CO¹³⁺ at a bond length of 0.15 in a magnetic field of 100, m = −1: a two-sided bound from Temple's inequality, and the terms that raise the lower bound

An electron moves around two fixed nuclei on the z axis: A, of charge 8, at z = −0.075, and B, of charge 6, at z = 0.075. Its distances are a from A, b from B and ρ from the axis. A magnetic field of strength 100 is parallel to z. In the symmetric gauge, and with spin left out, it adds 100²/8 times the squared distance from the axis, and 100/2 times the angular momentum about it. E is the lowest level with angular momentum −1 about the z axis. In atomic units, without the constant Coulomb energy between A and B,
  H = −∇²/2 + V, with V = −8/a − 6/b − 50 + 1250ρ².
The task is to bound E from both sides, without a basis set. Proved bounds are rounded outwards at each step, starting from unrounded values. The window and the final percentages come from the printed energies, and a number after “at most” is rounded up.

Use the prolate spheroidal coordinates λ = 20(a + b)/3 and μ = 20(a − b)/3, and let p = λ² − μ², so that λ ≥ 1, −1 ≤ μ ≤ 1 and V = 225(1 − μ²)(λ² − 1)/32 − 50 − 560λ/(3p) + 80μ/(3p). The lowest state is unique and has no nodes beyond those that its symmetry forces, so it is χ times a function of λ and μ, where χ = x − iy. As ∇²χ = 0, ∇²(χf) = χΔf, where Δf = ∇²f + 2∇χ·∇f/χ. Then
  |∇λ|² = 1600(λ² − 1)/(9p), |∇μ|² = 1600(1 − μ²)/(9p), ∇λ·∇μ = 0, Δλ = 6400λ/(9p), Δμ = −6400μ/(9p).

Let E₁ be the next level among states of this form, or the start of their continuum if there is none. On these states (H − E)(H − E₁) ≥ 0, as no level lies between. For a trial state with mean ⟨H⟩ < E₁ and variance σ² = ⟨H²⟩ − ⟨H⟩², that gives
  ⟨H⟩ − σ²/(E₁ − ⟨H⟩) ≤ E ≤ ⟨H⟩ (Temple's inequality).
E₁ may be replaced by a proved lower bound that is still above ⟨H⟩, but not by a variational estimate, which is too high. So first bound E₁ from below.

Share the kinetic energy between K = −κ∇²/2 − 8/a − 6/b and L = −η²∇²/2 + 1250ρ² − 50, with κ + η² = 1.
Take K first. Give the nuclei shares κ₁ and κ₂ of the kinetic energy, with κ₁ + κ₂ = κ. The two parts are hydrogen-like, with levels −32/(κ₁n²) and −18/(κ₂n²) for n ≥ 2. At the best split, these add up to −(8/n₁ + 6/n₂)²/(2κ). By Weyl's inequality, n₁ = n₂ = 2 bounds the lowest level, and n₁ = 3, n₂ = 2 the second. So its two lowest levels are at least K₀ = −49/(2κ) and K₁ = −289/(18κ).
Now take L. This is an oscillator with frequencies 50η across the axis and 0 along it, whose potential is lowest at −50. Motion along the axis is free, so the spectrum is continuous from its lowest point. So its two lowest levels are at least L₀ = 100η − 50 and L₁ = 100η − 50.
By Weyl's inequality, E₁ is at least K₁ + L₀ and at least K₀ + L₁. Scan η from 0 to 0.95 in steps of 0.05. Some of the results, including the best, are:
  η | K₁ + L₀ | K₀ + L₁
  0 | −66.1 | −74.5
  0.3 | −37.7 | −47.0
  0.6 | −15.1 | −28.3
  0.9 | −44.6 | −89.0
  0.7 | −11.5 | −28.1
The best is η = 0.7, which proves E₁ ≥ −11.5.

So use E₁ ≥ −11.5. Now take ψ = χP exp(−S). For any function g,
  H(χg exp(−S)) = χ(Wg + ∇S·∇g − Δg/2) exp(−S), with W = V + ΔS/2 − |∇S|²/2.
The variance is the mean square of Hψ/ψ − ⟨H⟩, the deviation of the local energy. Each round shows how much of it lies in a few regions, but chooses its term by scanning a fixed list of 21 terms for P and 5 for S, with S limited to three terms in all. A constant in a denominator is tried at two values, and the better is used. Terms are ranked by the lower bound that they give, or by ⟨H⟩ if they give none. The best term, one of the next four, the one with the lowest ⟨H⟩ and a few drawn at random are shortlisted and optimized more thoroughly, and the best of them is kept. A large variational calculation, which is no part of the proof, is done first to set the regions and the constants, to measure gains and to judge when to stop.
The tables below are only computed. Those of the shortlists use unrounded values, and leave out near-ties with the best. For each state that is kept, P is optimized again after S is rounded, and ⟨H⟩ and σ² are enclosed by quadrature with rigorous error bounds.

Start with S = λ + 0.11μ and P = 1.
Then ⟨H⟩ ≈ −7.613 and σ² ≤ 1230. As ⟨H⟩ is above −11.5, this gives no lower bound yet.

Round 1. Of five regions, which may overlap, those with the most variance are:
  region | probability | share of σ² | mean deviation there
  a < 0.12 | 13% | 23% | 26
  b < 0.1 | 6% | 12% | 35
  λ > 4.22 | 11% | 47% | 45
With S = αλ + βμ, some shortlisted terms for P have these values of ∇S·∇g − Δg/2:
  g = λμ: (1600αμ(λ² − 1) + 1600βλ(1 − μ²))/(9p)
  g = 1/λ: (1600/λ³ + 1600α/λ² + 1600/λ − 1600α)/(9p)
  g = 1/(5 + λ): (1600α(1 − λ²)/(5 + λ)² + 3200λ/(5 + λ)² + 1600(1 − λ²)/(5 + λ)³)/(9p)
  g = λμ²: (1600λ(3μ² − 1) + 3200βλ(μ − μ³) + 1600αμ²(λ² − 1))/(9p)
With all the parameters optimized again for each shortlisted term:
  term | its coefficient | ⟨H⟩ | σ² | lower bound
  μ³ in S | 0.034 | −7.86 | 1230 | none
  (1 − μ²)(λ² − 1) in S | 0.098 | −13.65 | 38.7 | −31.7
  λμ in P | −0.019 | −7.87 | 1220 | none
  1/λ in P | −0.68 | −10.19 | 843 | none
  1/(5 + λ) in P | −5.4 | −10.86 | 471 | none
  λμ² in P | 0.25 | −9.75 | 1270 | none
Keep (1 − μ²)(λ² − 1) in S. Rounded, S = 0.51λ + 0.08μ + 0.098(1 − μ²)(λ² − 1) and P = 1.
Then ⟨H⟩ ≈ −13.626 and σ² ≤ 38.6. Temple's correction is at most 38.6/2.12 ≤ 18.3, which proves −32.0 ≤ E ≤ −13.62.

Round 2. Of five regions, which may overlap, those with the most variance are:
  region | probability | share of σ² | mean deviation there
  λ > 4.22 | 13% | 49% | 10
  μ < −0.8 | 9% | 15% | 6.4
  μ > 0.7 | 11% | 18% | 5.7
With S = αλ + βμ + γ(1 − μ²)(λ² − 1), some shortlisted terms for P have these values of ∇S·∇g − Δg/2:
  g = μ⁴: (3200(7μ⁴ − 3μ²) + 6400β(μ³ − μ⁵) + 12800γ(λ² − 1)(μ⁶ − μ⁴))/(9p)
  g = μ²/λ: (1600(7μ² − 1)/λ − 1600μ²(λ² − 1)/λ³ + 3200β(μ − μ³)/λ + 9600γ(λ² − 1)(μ⁴ − μ²)/λ − 1600αμ²(λ² − 1)/λ²)/(9p)
  g = λ²μ²: (1600(μ² − λ²) + 3200α(λ³μ² − λμ²) + 3200β(λ²μ − λ²μ³))/(9p)
  g = λ²: (1600(1 − 5λ²) + 3200α(λ³ − λ) − 6400γ(λ² − λ⁴ − λ²μ² + λ⁴μ²))/(9p)
  g = λ: (1600α(λ² − 1) − 3200λ + 3200γλ(1 − μ²)(λ² − 1))/(9p)
With all the parameters optimized again for each shortlisted term:
  term | its coefficient | ⟨H⟩ | σ² | lower bound
  μ⁴ in P | −0.024 | −13.68 | 37.6 | −30.9
  μ²/λ in P | −0.023 | −13.67 | 38.3 | −31.3
  λ²μ² in P | −0.015 | −13.97 | 14.4 | −19.8
  λ² in P | 0.37 | −14.07 | 8.06 | −17.2
  λ in P | 0.60 | −14.06 | 10.0 | −18.0
Keep λ² in P. Rounded, S = 1.13λ + 0.08μ + 0.079(1 − μ²)(λ² − 1) and P = 1 + 0.37λ².
Then ⟨H⟩ ≈ −14.071 and σ² ≤ 8.16. Temple's correction is at most 8.16/2.57 ≤ 3.18, which proves −17.26 ≤ E ≤ −14.07.

Round 3. Of five regions, which may overlap, those with the most variance are:
  region | probability | share of σ² | mean deviation there
  a < 0.12 | 11% | 40% | −0.3
  b < 0.1 | 5% | 26% | 0.2
  λ > 4.22 | 8% | 26% | −2.5
With S = αλ + βμ + γ(1 − μ²)(λ² − 1), some shortlisted terms for P have these values of ∇S·∇g − Δg/2:
  g = μ³: (4800(3μ³ − μ) + 4800β(μ² − μ⁴) + 9600γ(λ² − 1)(μ⁵ − μ³))/(9p)
  g = 1/λ: (−1600(λ² − 1)/λ³ − 1600α(λ² − 1)/λ² + 3200/λ − 3200γ(1 − μ²)(λ² − 1)/λ)/(9p)
With all the parameters optimized again for each shortlisted term:
  term | its coefficient | ⟨H⟩ | σ² | lower bound
  μ⁴ in P | no gain (meaning under about 1% of what is left to gain)
  λ(1 − μ²)(λ² − 1) in P | no gain
  λ in P | 0.32 | −14.091 | 3.81 | −15.56
  μ³ in P | no gain
  (1 − μ²)(λ² − 1)/λ in P | 0.067 | −14.094 | 5.14 | −16.07
  1/λ in P | −0.17 | −14.091 | 3.32 | −15.37
Keep 1/λ in P, although (1 − μ²)(λ² − 1)/λ in P gives a lower ⟨H⟩. Rounded, S = 1.08λ + 0.08μ + 0.081(1 − μ²)(λ² − 1) and P = 1 + 0.25λ² − 0.17/λ.
Then ⟨H⟩ ≈ −14.089 and σ² ≤ 3.36. Temple's correction is at most 3.36/2.58 ≤ 1.31, which proves −15.40 ≤ E ≤ −14.08.

Round 4. Of five regions, which may overlap, those with the most variance are:
  region | probability | share of σ² | mean deviation there
  λ > 4.22 | 9% | 51% | −0.1
  μ < −0.8 | 7% | 24% | 0.6
  μ > 0.7 | 9% | 24% | 1.1
With S = αλ + βμ + γ(1 − μ²)(λ² − 1), some shortlisted terms for P have these values of ∇S·∇g − Δg/2:
  g = λμ: (1600αμ(λ² − 1) + 1600βλ(1 − μ²))/(9p)
  g = μ⁶: (4800(9μ⁶ − 5μ⁴) + 9600β(μ⁵ − μ⁷) + 19200γ(λ² − 1)(μ⁸ − μ⁶))/(9p)
  g = μ²: (1600(5μ² − 1) + 3200β(μ − μ³) + 6400γ(λ² − 1)(μ⁴ − μ²))/(9p)
With all the parameters optimized again for each shortlisted term:
  term | its coefficient | ⟨H⟩ | σ² | lower bound
  λ²μ² in P | −0.012 | −14.099 | 2.64 | −15.11
  λμ in P | no gain
  λ(1 − μ²)(λ² − 1) in P | 0.017 | −14.102 | 1.37 | −14.63
  μ⁶ in P | no gain
  λ in P | no gain
  μ² in P | no gain
Keep λ(1 − μ²)(λ² − 1) in P. Rounded, S = 1.04λ + 0.083μ + 0.096(1 − μ²)(λ² − 1) and P = 1 + 0.187λ² − 0.215/λ + 0.017λ(1 − μ²)(λ² − 1).
Then ⟨H⟩ ≈ −14.1032 and σ² ≤ 1.38. Temple's correction is at most 1.38/2.60 ≤ 0.531, which proves −14.635 ≤ E ≤ −14.103.

Round 5. Of five regions, which may overlap, those with the most variance are:
  region | probability | share of σ² | mean deviation there
  a < 0.12 | 11% | 27% | 0.1
  λ > 4.22 | 9% | 28% | −0.9
  μ > 0.7 | 9% | 22% | 0.2
With S = αλ + βμ + γ(1 − μ²)(λ² − 1), some shortlisted terms for P have these values of ∇S·∇g − Δg/2:
  g = 1/(2 + λ): (−1600α(λ² − 1)/(2 + λ)² + 3200λ/(2 + λ)² − 3200γλ(1 − μ²)(λ² − 1)/(2 + λ)² − 1600(λ² − 1)/(2 + λ)³)/(9p)
  g = μ⁵: (16000(2μ⁵ − μ³) + 8000β(μ⁴ − μ⁶) + 16000γ(λ² − 1)(μ⁷ − μ⁵))/(9p)
With all the parameters optimized again for each shortlisted term:
  term | its coefficient | ⟨H⟩ | σ² | lower bound
  λ in P | 0.31 | −14.1050 | 0.860 | −14.435
  1/(2 + λ) in P | −1.5 | −14.1057 | 0.748 | −14.393
  (1 − μ²)²(λ² − 1)² in P | no gain
  μ⁵ in P | 0.0033 | −14.1029 | 1.36 | −14.624
  μ⁴ in P | 0.0044 | −14.1024 | 1.34 | −14.618
Keep 1/(2 + λ) in P. Rounded, S = 0.99λ + 0.083μ + 0.102(1 − μ²)(λ² − 1) and P = 1 + 0.084λ² + 0.026/λ + 0.0132λ(1 − μ²)(λ² − 1) − 1.5/(2 + λ).
Then ⟨H⟩ ≈ −14.1057 and σ² ≤ 0.766. Temple's correction is at most 0.766/2.60 ≤ 0.295, which proves −14.401 ≤ E ≤ −14.105.

Round 6. Of five regions, which may overlap, those with the most variance are:
  region | probability | share of σ² | mean deviation there
  λ > 4.22 | 9% | 44% | −0.4
  μ < −0.8 | 7% | 21% | −0.4
  μ > 0.7 | 9% | 26% | 0.2
With S = αλ + βμ + γ(1 − μ²)(λ² − 1), some shortlisted terms for P have these values of ∇S·∇g − Δg/2:
  g = λ³: (4800(λ − 3λ³) + 4800α(λ⁴ − λ²) − 9600γ(λ³ − λ⁵ − λ³μ² + λ⁵μ²))/(9p)
  g = λμ⁴: (9600λ(2μ⁴ − μ²) + 6400βλ(μ³ − μ⁵) + 9600γλ(λ² − 1)(μ⁶ − μ⁴) + 1600αμ⁴(λ² − 1))/(9p)
  g = μ: (1600β(1 − μ²) + 3200γ(λ² − 1)(μ³ − μ) + 3200μ)/(9p)
With all the parameters optimized again for each shortlisted term:
  term | its coefficient | ⟨H⟩ | σ² | lower bound
  λ³ in P | 0.010 | −14.1070 | 0.562 | −14.323
  λμ⁴ in P | no gain
  λ in P | −0.16 | −14.1062 | 0.637 | −14.351
  μ in P | 0.013 | −14.1087 | 0.641 | −14.355
  1/(2 + λ − μ) in P | 0.076 | −14.1081 | 0.613 | −14.343
Keep λ³ in P, although μ in P gives a lower ⟨H⟩. Rounded, S = 1.08λ + 0.083μ + 0.097(1 − μ²)(λ² − 1) and P = 1 + 0.053λ² + 0.078/λ + 0.01λ(1 − μ²)(λ² − 1) − 1.98/(2 + λ) + 0.01λ³.
Then ⟨H⟩ ≈ −14.1066 and σ² ≤ 0.578. Temple's correction is at most 0.578/2.60 ≤ 0.223, which proves −14.330 ≤ E ≤ −14.106.

Round 7. Of five regions, which may overlap, those with the most variance are:
  region | probability | share of σ² | mean deviation there
  b < 0.1 | 5% | 19% | within ±0.05
  λ > 4.22 | 9% | 36% | −0.2
  μ > 0.7 | 9% | 24% | within ±0.05
With S = αλ + βμ + γ(1 − μ²)(λ² − 1), some shortlisted terms for P have these values of ∇S·∇g − Δg/2:
  g = λμ²: (1600λ(3μ² − 1) + 3200βλ(μ − μ³) + 3200γλ(λ² − 1)(μ⁴ − μ²) + 1600αμ²(λ² − 1))/(9p)
With all the parameters optimized again for each shortlisted term:
  term | its coefficient | ⟨H⟩ | σ² | lower bound
  1/(2 + λ − μ) in P | 0.059 | −14.1095 | 0.422 | −14.271
  λμ² in P | 0.0032 | −14.1069 | 0.464 | −14.285
  μ in P | 0.0094 | −14.1099 | 0.459 | −14.286
  μ⁴ in P | 0.0028 | −14.1070 | 0.512 | −14.304
Keep 1/(2 + λ − μ) in P, although μ in P gives a lower ⟨H⟩. Rounded, S = 1.08λ + 0.095μ + 0.097(1 − μ²)(λ² − 1) and P = 1 + 0.053λ² + 0.077/λ + 0.0098λ(1 − μ²)(λ² − 1) − 2.04/(2 + λ) + 0.0102λ³ + 0.06/(2 + λ − μ).
Then ⟨H⟩ ≈ −14.1095 and σ² ≤ 0.425. Temple's correction is at most 0.425/2.60 ≤ 0.164, which proves −14.274 ≤ E ≤ −14.109.
Only seven rounds were planned, so stop here.

The window is 0.17 wide, at most 0.26% of the binding energy below the continuum for this symmetry at 50. The large variational calculation gives E ≈ −14.113 and E₁ ≤ 15.3 (computed). So 98% of the window lies below E, and a better bound on E₁ could cut Temple's correction by at most 92%.